Proving the ground-state spin of a seven-site cluster with 12 bonds as a hopping varies

The seven sites have one orbital each, and the 12 bonds are 1–2–3–4, 1–4, 1–5, 1–7, 2–4, 2–5, 2–6, 2–7, 3–5 and 3–6. The Hamiltonian is H = −Σ tᵢⱼhᵢⱼ + U Σ nᵢ↑nᵢ↓, where hᵢⱼ = Σσ (c†ᵢσ cⱼσ + h.c.) hops along a bond. The hopping tᵢⱼ is −0.5 on 1–7 and 3–6, and −1 on the other bonds, with U = 4.

Let H(λ) be this Hamiltonian with the hopping on 1–2 and 2–3 multiplied by λ. E(S) is the finite model's lowest energy with nine electrons and total spin S. Which spin is lowest at each point of 0.2 ≤ λ ≤ 0.8?

Lower bounds are rounded down, intervals where the spin is proved are rounded inwards, and those that contain a crossing outwards. Percentages come from the printed intervals.

Values on a grid prove nothing in between, but each E is a minimum of functions linear in λ, and so is concave. It therefore lies above the chord through any two lower bounds, between their points, and below the straight line ⟨H(λ)⟩ of any one trial state, whose slope is that state's hopping energy on the scaled bonds per unit λ. The lower bounds below come from verified Cholesky factorizations (the numbers of multiplets are 490 for S = 1/2 and 224 for S = 3/2; 0.3 s in all), and the lines from the lowest state at each point, rounded upwards.

λ | E(1/2) ≥ | line above E(1/2) | E(3/2) ≥ | line above E(3/2) | other spins ≥
0.2 | 2.4792 | 2.5777 − 0.492λ | 2.6418 | 2.847 − 1.0257λ | 4.4489
0.5 | 2.2646 | 2.7228 − 0.916λ | 2.2896 | 2.9434 − 1.3073λ | 4.3654
0.565 | 2.2027 | 2.7618 − 0.9893λ | 2.2030 | 2.9699 − 1.3571λ | 4.3389
0.6 | 2.1674 | 2.7832 − 1.0261λ | 2.1551 | 2.9847 − 1.3825λ | 4.3236
0.8 | 1.8842 | 3.1036 − 1.5241λ | 1.8652 | 3.0742 − 1.5111λ | 4.2222

The lines above E(1/2) from λ = 0.2 and 0.5 meet at λ ≈ 0.34222, at a height of 2.4093. The nearest rival chord, under E(3/2), is at 2.4748 there and clears both ends too, so S = 1/2 on that whole interval. Between λ = 0.5 and 0.565, the chord under E(3/2) minus the line 2.7228 − 0.916λ above E(1/2) goes from 0.0248 to −0.00226, which gives S = 1/2 from 0.5 up to 0.559. The points were chosen one at a time, each near the middle of a long stretch that was still open. Using every interval's chords and the lines from its two ends, they decide this much:

point added | proved | share of the range left open
0.2 and 0.8 | S = 1/2 on (0.2, 0.402); S = 3/2 on (0.764, 0.8) | 60%
0.5 | S = 1/2 on (0.2, 0.549); S = 3/2 on (0.723, 0.8) | 29%
0.6 | S = 1/2 on (0.2, 0.56); S = 3/2 on (0.571, 0.8) | 1.8%
0.565 | S = 1/2 on (0.2, 0.5654); S = 3/2 on (0.5663, 0.8) | 0.15%

The doublet and the quartet cross somewhere in 0.5654 ≤ λ ≤ 0.5663. At λ = 0.565 their lines' slopes are −0.9893 and −1.3571, so raising λ favours the quartet.